Temple's bound for an excited level of H₆⁵⁺ as a piece of the face-centred cubic lattice

Nuclei 1–6, each of charge 1, are fixed at (0,0,0), (0,1,1), (1,0,1), (1,2,1), (2,1,1) and (2,2,2), in units of 4/√2. An electron in ℝ³, at distances r₁, …, r₆ from them, has H = −½Δ − 1/r₁ − … − 1/r₆ in atomic units. We enclose the lowest level E that transforms like x−y under C₂h, about the centroid, from a trial function's mean ⟨H⟩ and variance σ².

Bounds are rounded outwards (lower ones down, upper ones up), and gaps come from the printed numbers. Each basis's ⟨H⟩ and Eckart's numerator are rounded up, and ρ and Eckart's denominator down.

The point group C₂h makes the sites within {1,6} and {2–5} equivalent. The distances, which the sums use unrounded, are
site | to 1 | to 2 | to 3 | to 4 | to 5 | to 6 | others' charge/distance, summed
1 | 0 | 4 | 4 | 6.93 | 6.93 | 9.80 | 0.891
2 | 4 | 0 | 4 | 4 | 5.66 | 6.93 | 1.07

All trial functions below have E's symmetry. If ρ is at most the next level of that symmetry, then ⟨(H−E)(H−ρ)⟩ ≥ 0, so E ≥ ⟨H⟩ − σ²/(ρ − ⟨H⟩) once ⟨H⟩ < ρ. Birman–Schwinger with N Sturmian shells on each of the 6 sites and a bounded tail certifies these floors under the first three such levels:
N | lowest | second | third | time
2 | −3.56 | −2.37 | −2.36 | 20 ms
4 | −2.03 | −1.30 | −1.24 | 20 ms
6 | −1.68 | −1.06 | −1.01 | 40 ms
8 | −1.60 | −0.994 | −0.948 | 90 ms
12 | −1.58 | −0.980 | −0.926 | 1.2 s
14 | −1.567 | −0.9787 | −0.9230 | 3.7 s
So take ρ = −0.979.

As a first trial function u, add up
3e^(−0.12rᵢ²) + 10e^(−0.6rᵢ²) + 6e^(−4rᵢ²) for i = 2,4, and its negative for i = 3,5.
With T = −½Δ and V = T − H, normalized u has ⟨T⟩ = 0.567, ⟨V⟩ = 2.099, ‖Tu‖² = 1.058, 2⟨Tu,Vu⟩ = 3.880 and ⟨V²⟩ = 5.421. So ⟨H⟩ is in [−1.532, −1.531] and σ² = ‖Hu‖² − ⟨H⟩² ≈ 1.058 − 3.880 + 5.421 − 2.346, from unrounded integrals, is at most 0.254, which gives E ≥ −1.532 − 0.254/0.552 ≥ −2.00.

Now give each site Gaussians with exponents 0.012×2.5ʲ, j = 0–32 for s, 0–16 for p, 0–7 for d and 2–5 for f, and keep their combinations of that symmetry; the interval integrals take 10 s. Temple uses the Ritz vector, and Lehmann's bound is Temple's maximized over the basis, which grows in j or in angular momentum, whichever gives the smaller σ². The split is the percentage of σ² within 0.1 of a site, from 0.1 to 1, and beyond 1 (uncertified).
basis | size | ⟨H⟩ | σ² ≤ | split | Temple | Lehmann | its gap/(−E)
s, j≤4 | 5 | −1.502 | 0.325 | 36/53/11 | −2.13 | −1.82 | 20%
s, j≤7 | 8 | −1.543 | 0.204 | 82/13/5 | −1.91 | −1.75 | 13%
s, j≤11 | 12 | −1.5450 | 0.0484 | 76/3/21 | −1.631 | −1.619 | 4.7%
s, j≤16 | 17 | −1.5450 | 0.0153 | 26/8/66 | −1.573 | −1.571 | 1.7%
sp, j≤16 | 85 | −1.55887 | 0.00483 | 78/2/20 | −1.5672 | −1.5666 | 0.50%
sp, j≤21 | 90 | −1.55887 | 0.00147 | 27/7/66 | −1.5615 | −1.5611 | 0.14%
spd, j≤21 | 146 | −1.559401 | 0.000567 | 68/4/28 | −1.56038 | −1.56027 | 0.056%
spd, j≤26 | 151 | −1.559401 | 0.000226 | 19/11/70 | −1.55980 | −1.55971 | 0.020%
spdf, j≤26 | 191 | −1.5594468 | 6.05×10⁻⁵ | 65/8/27 | −1.559552 | −1.559538 | 0.0058%
spdf, j≤32 | 197 | −1.5594468 | 2.51×10⁻⁵ | 16/19/65 | −1.559491 | −1.559477 | 0.0019%
In the last row Temple's bound is 2.51×10⁻⁵/0.580 ≈ 4.3×10⁻⁵ under ⟨H⟩, and beats the Sturmian floor −1.567.

Raising the top exponent from 7.3 to 286 divides σ² by 4.2 and lifts Temple's bound by 0.28, while the unrounded ⟨H⟩ moves by 0.001.

Leaving out some of the 197 functions moves the two unrounded bounds as follows:
left out | ⟨H⟩ rises by | Lehmann falls by
j>11 | 4.7×10⁻⁶ | 0.017
exponents up to 0.03 | 1.6×10⁻⁷ | 5.2×10⁻⁷
p | 0.0012 | 0.0023
d | 0.00035 | 0.00057
f | 4.6×10⁻⁵ | 0.00017
those on {1,6} | 2.9×10⁻⁵ | 4.2×10⁻⁵
those on {2–5} | 0.25 | 0.24

The second level's floor from N = 2, −2.37, is under E itself and can't serve as ρ. With ρ = −1.3 from N = 4, Temple's last gap would be 9.7×10⁻⁵ in place of 4.3×10⁻⁵. Lehmann's method with two levels under ρ = −0.923 gives E ≥ −1.559474. Its floor for the second level of this symmetry, with the second Ritz value, puts that level in [−0.97751, −0.97698], which is [0.58193, 0.58250] above E. By Eckart's inequality, at most (⟨H⟩ − E)/(ρ − E) ≤ 2.8×10⁻⁵/0.580 ≤ 4.9×10⁻⁵ of the last Ritz vector's squared norm lies outside the true state. Altogether −1.559474 ≤ E ≤ −1.5594468.